A one-dimensional cluster A₃BC with contact forces

The real line holds three bosons A of mass 1, one particle B of mass 4 and one particle C of mass 1. H = Σpᵢ²/2mᵢ + Σgᵢⱼδ(xᵢ − xⱼ) over ten pairs (ħ = 1), where g(AA) = 1, g(AB) = −1, g(AC) = −3 and g(BC) = 1. Is A₃BC stable, and where is the bottom E of its spectrum?

Decimal bounds, including those on the margin of stability, are rounded outwards (lower ones down, upper ones up). Percentages come from the printed bounds.

A pair of reduced mass μ has the cusp exp(−κ|x|), with κ = −μg: κ(AA) = −1 × 1/2 = −1/2, κ(AB) = 1 × 4/5 = 4/5, κ(AC) = 3 × 1/2 = 3/2 and κ(BC) = −1 × 4/5 = −4/5. So AB is bound at −½ × 4/5 × 1 = −2/5 and AC is bound at −½ × 3/2 × 3 = −9/4.

Hall–Post: the internal kinetic energy is the sum of the pairs' relative ones with weights (mᵢ + mⱼ)/8, and each weight divides that pair's energy. Dropping the AA and BC repulsion leaves E ≥ −3 × (2/5)/(5/8) − 3 × (9/4)/(1/4) = −723/25 = −28.9200.

Barta: E is at least the least Hψ/ψ of any positive ψ. The product ψ of the ten cusps cancels every δ, and decays in each gap at the rate a = Σκ of the pairs spanning it. With vᵢ = −∂ᵢ ln ψ/mᵢ, the ten orderings up to reflection have
ordering | a | v | Hψ/ψ = −Σ½mv² | probability, rounded to sum to 1
AAABC | 13/10, 18/5, 69/10, 37/10 | −13/10, −23/10, −33/10, 4/5, 37/10 | −853/50 | 0.0091
AAACB | 13/10, 18/5, 69/10, 8/5 | −13/10, −23/10, −33/10, 53/10, 2/5 | −233/10 | 0.0209
AABAC | 13/10, 18/5, 2, 37/10 | −13/10, −23/10, 2/5, −17/10, 37/10 | −121/10 | 0.0312
AABCA | 13/10, 18/5, 2, 13/10 | −13/10, −23/10, 2/5, 7/10, 13/10 | −49/10 | 0.0888
AACAB | 13/10, 18/5, 13/10, 8/5 | −13/10, −23/10, 23/10, −3/10, 2/5 | −13/2 | 0.1110
AACBA | 13/10, 18/5, 13/10, 13/10 | −13/10, −23/10, 23/10, 0, 13/10 | −349/50 | 0.1366
ABAAC | 13/10, 13/10, 2, 37/10 | −13/10, 0, −7/10, −17/10, 37/10 | −469/50 | 0.0864
ABACA | 13/10, 13/10, 2, 13/10 | −13/10, 0, −7/10, 7/10, 13/10 | −109/50 | 0.2460
ACAAB | 13/10, 2, 13/10, 8/5 | −13/10, −7/10, 7/10, −3/10, 2/5 | −17/10 | 0.1998
BAAAC | 8/5, 13/10, 2, 37/10 | −2/5, 3/10, −7/10, −17/10, 37/10 | −89/10 | 0.0702
The least value, in AAACB, proves E ≥ −233/10 = −23.3000. The probabilities go as 1/Πa, and averaging with their unrounded values gives E ≤ −5.4408.

The v need not be a gradient. Squaring ∂ᵢ + mᵢvᵢ proves E ≥ −max Σ½mv² whenever the separation speeds of two neighbours, before and after their exchange, add up to at least −2g: −2 for AA, 2 for AB, 6 for AC and −2 for BC. The optimum rounds to this, with v reversed and negated in mirror images.
ordering | v | Σ½mv²
AAABC | −0.54, −1.54, −2.54, 0.76, 1.6 | 6.9926
AAACB | −0.08, −1.08, −2.08, 2.92, 0.08 | 7.0256
AABAC | −0.86, −1.86, 0.22, −1.08, 2.91 | 7.01365
AABCA | −1.47, −2.47, 0.36, 0.26, 2.27 | 7.00035
AACAB | −1.71, −2.71, 0.2, 1.2, 0.75 | 6.9991
AACBA | −1.13, −2.13, 1.72, −0.18, 2.27 | 7.02735
ABAAC | −1.36, −0.13, −0.21, −1.21, 3.26 | 7.0265
ABACA | −2.1, −0.18, −1.01, 1.14, 2.67 | 6.9941
ACAAB | −2.76, −1.59, 1.5, 0.5, 0.58 | 6.99565
BAAAC | −0.36, 0.41, −0.59, −1.59, 3.24 | 7.03015
In AACBA, for instance, AA has 2 × (−1) = −2, AC has 3.85 + 2.15 = 6 with ACABA, CB has −1.9 − 0.1 = −2 with AABCA and BA has 2.45 − 0.45 = 2 with AACAB. Hence E ≥ −7.03015.

For an upper bound, let the rate in a gap depend freely on the two groups that it separates: a = 1.8 for A–A₂BC, 2.1 for B–A₃C, 3.5 for C–A₃B, 3.8 for A₂–ABC, 2.2 for AB–A₂C, 2.8 for AC–A₂B and 5.9 for BC–A₃.
ordering | probability, rounded to sum to 1 | v | Σ½mv² | contacts Σga
AAABC | 0.0260 | −1.8, −2, −2.1, 0.6, 3.5 | 12.67 | 1.8 + 3.8 − 5.9 + 3.5 = 3.2
AAACB | 0.0433 | −1.8, −2, −2.1, 3.8, 0.525 | 13.60 | 1.8 + 3.8 − 17.7 + 2.1 = −10
AABAC | 0.0548 | −1.8, −2, 0.25, −0.7, 3.5 | 10.12 | 1.8 − 3.8 − 2.8 − 10.5 = −15.3
AABCA | 0.1066 | −1.8, −2, 0.25, 1, 1.8 | 5.865 | 1.8 − 3.8 + 2.8 − 5.4 = −4.6
AACAB | 0.1162 | −1.8, −2, 1.6, 0.1, 0.525 | 5.456 | 1.8 − 11.4 − 6.6 − 2.1 = −18.3
AACBA | 0.1356 | −1.8, −2, 1.6, 0.1, 1.8 | 6.540 | 1.8 − 11.4 + 2.2 − 1.8 = −9.2
ABAAC | 0.0947 | −1.8, −0.1, −0.6, −0.7, 3.5 | 8.190 | −1.8 − 2.2 + 2.8 − 10.5 = −11.7
ABACA | 0.1840 | −1.8, −0.1, −0.6, 1, 1.8 | 3.940 | −1.8 − 2.2 − 8.4 − 5.4 = −17.8
ACAAB | 0.1577 | −1.8, −1, 0.6, 0.1, 0.525 | 2.856 | −5.4 − 8.4 + 2.2 − 2.1 = −13.7
BAAAC | 0.0811 | −0.525, −0.1, −0.6, −0.7, 3.5 | 7.106 | −2.1 + 2.2 + 2.8 − 10.5 = −7.6
The unrounded entries give E ≤ −6.0674, and sums of 3, 8 and 24 such functions, with identical particles told apart and then symmetrized, give −6.1878, −6.2708 and −6.3356 (2.8 s).

Against E ≤ −6.3356, relative gaps are 356% for Hall–Post, 268% for Barta and 11% for the unrounded v, whose bound is −7.0125 (30 ms). Dropping the AA repulsion lowers that to −9.293. Dropping the BC repulsion lowers that to −7.864. Uncertified, the optimum's multipliers (and the trial state) give probability 0.122 (0.171) to ABACA, 0.110 (0.133) to ACAAB and 0.143 (0.129) to AACBA, the trial state's three likeliest orderings, while ⟨δ⟩ is 0.52 (0.68) for AA, 0.91 (0.99) for AB, 1.48 (1.38) for AC and 0.53 (0.77) for BC.

The same bound on the fragments gives thresholds of at least −5.8570 for B + A₃C, at least −4.9273 for A + A₂BC, at least −4.6122 for AB + A₂C, at least −2.8504 for AC + A₂B, at least −2.5270 for A₂ + ABC, at least −0.7130 for C + A₃B and 0 for BC + A₃. So A₃BC is stable, by at least 0.4786, or about 7.6% of |E|.